Casimir inequalities for a spin-(5/2, ½, 5/2, ½, ½, ½) Heisenberg strip with six sites and one square per cell

Each cell n ∈ ℤ has spins aₙ, bₙ, cₙ, dₙ, fₙ and gₙ of lengths 5/2, ½, 5/2, ½, ½ and ½ (ħ = 1), and

H = Σₙ [aₙ·bₙ + cₙ·dₙ + aₙ·cₙ + bₙ·dₙ + cₙ·fₙ + gₙ·aₙ₊₁ + fₙ·gₙ].

Bound the ground-state energy per cell, e, in exact rationals by adding angular momenta.

Bounds and percentage ranges are rounded outwards (lower ends down, upper ends up), but a fraction's decimal after ≈ is rounded to the nearest. The gap and percentages come from the printed bounds.

Averaged over n, let x = ⟨aₙ·bₙ + cₙ·dₙ⟩/2, y = ⟨aₙ·cₙ⟩, z = ⟨bₙ·dₙ⟩, u = ⟨cₙ·fₙ + gₙ·aₙ₊₁⟩/2 and v = ⟨fₙ·gₙ⟩, so that e = 2x + y + z + 2u + v. A block here is two groups of spins, with one coupling inside each and one between them. The pairs in a group of total length A add up to [A(A + 1) − Σs(s + 1)]/2, and groups of lengths A ≥ B have a scalar product in [−B(A + 1), AB]. A block's lowest level, averaged over its images under the lattice's symmetries, is a linear inequality on the means, and a linear program combines these.

Single bonds give x ≥ −7/4, y ≥ −35/4, z ≥ −3/4, u ≥ −7/4 and v ≥ −3/4, so e ≥ −7/2 − 35/4 − 3/4 − 7/2 − 3/4 = −69/4 = −17.25.

Blocks of three spins:
- a₁·(b₁ + c₁) ≥ −5/2×(3 + 1), so x + y ≥ −10 (the last optimum had −21/2).
- d₁·(b₁ + c₁) ≥ −½×(3 + 1), so x + z ≥ −2 (was −5/2).
- g₁·(f₁ + a₂) ≥ −½×(3 + 1), so u + v ≥ −2 (was −5/2).
Then e = (x + y) + (x + z) + u + (u + v) ≥ −10 − 2 − 7/4 − 2 = −63/4 = −15.75. An optimal point is x = −7/4, y = −33/4, z = −1/4, u = −7/4, v = −1/4.

Blocks of four spins:
- a₂·(g₁ + b₂ + c₂) ≥ −5/2×(7/2 + 1), so x + y + u ≥ −45/4 (was −47/4).
Then e = (x + y + u) + (x + z) + (u + v) ≥ −45/4 − 2 − 2 = −61/4 = −15.25. An optimal point is x = −7/4, y = −33/4, z = −1/4, u = −5/4, v = −3/4. Such blocks of five or six gain nothing in x, y, z, u and v alone.

All two-group blocks of up to six among seven consecutive spins (ordered a₁, b₁, c₁, d₁, f₁, g₁, a₂, …), with 22 unknowns, stay at −61/4.

From above, take products of blocks in which two groups at full length are coupled to their least total spin. The projection theorem gives the moments, and a bond between blocks has their product. Periods of 1 and 2 cells were searched.
- Single spins, repeated every cell: point a₁, d₁, f₁ up and b₁, c₁, g₁ down. Then x = −5/4, y = −25/4, z = −1/4, u = −5/4 and v = −1/4, so e ≤ −47/4 = −11.75.
- Pairs: nothing lower was found.
- Up to five spins, repeated every two cells: couple a₁ + d₁ + f₁ (spin 7/2) with b₁ + c₁ (spin 3) to total spin ½, pointing up, so that, for example, ⟨a₁·c₁⟩ = −225/28, ⟨b₁·d₁⟩ = −9/28, ⟨a₁·b₁⟩ = −45/28, ⟨aᶻ₁⟩ = 15/14, ⟨dᶻ₁⟩ = 3/14, ⟨bᶻ₁⟩ = −1/6 and ⟨cᶻ₁⟩ = −5/6; couple g₁ + b₂ + c₂ (spin 7/2) with a₂ + d₂ (spin 3) to total spin ½, pointing down, so that, for example, ⟨g₁·d₂⟩ = −9/28, ⟨a₂·c₂⟩ = −225/28, ⟨g₁·a₂⟩ = −45/28, ⟨gᶻ₁⟩ = −3/14, ⟨cᶻ₂⟩ = −15/14, ⟨aᶻ₂⟩ = 5/6 and ⟨dᶻ₂⟩ = 1/6; point f₂ up and g₂ down. Then x = −45/28, y = −225/28, z = −9/28, u = (−2×45/28 − 2×15/28)/4 = −15/14 and v = (−9/196 − 1/4)/2 = −29/196, so e ≤ −2717/196 ≈ −13.8622.

Numerically, weighted clusters of 9 spins certify e ≥ −14.969 (0.1 s for the best cluster tried), and a matrix-product state of bond dimension 32 certifies e ≤ −14.939 (0.8 s). The gap between the rational bounds −61/4 and −2717/196 is 1.39, about 9.3% of |e| ≈ 14.939. By the numerical bounds, the rational lower bound's own error is 20 to 23% of that gap.

The matrix-product state has x = −1.633, y = −7.864, z = −0.341, u = −1.673 and v = −0.123 (uncertified). Its excess over −61/4 is the sum of each inequality's slack times its multiplier:

inequality | slack | multiplier | product
x + y + u ≥ −45/4 | 0.080 | 1 | 0.080
x + z ≥ −2 | 0.026 | 1 | 0.026
u + v ≥ −2 | 0.204 | 1 | 0.204

These products, from the rounded means, add up to 0.310.

With coupling J on the v bonds, e = 2x + y + z + 2u + Jv. The inequalities above give:

J | optimal x, y, z, u, v | e ≥
0 to 1 | −7/4, −31/4, −1/4, −7/4, −1/4 | −15 − (1/4)J
1 to 4 | −7/4, −33/4, −1/4, −5/4, −3/4 | −29/2 − (3/4)J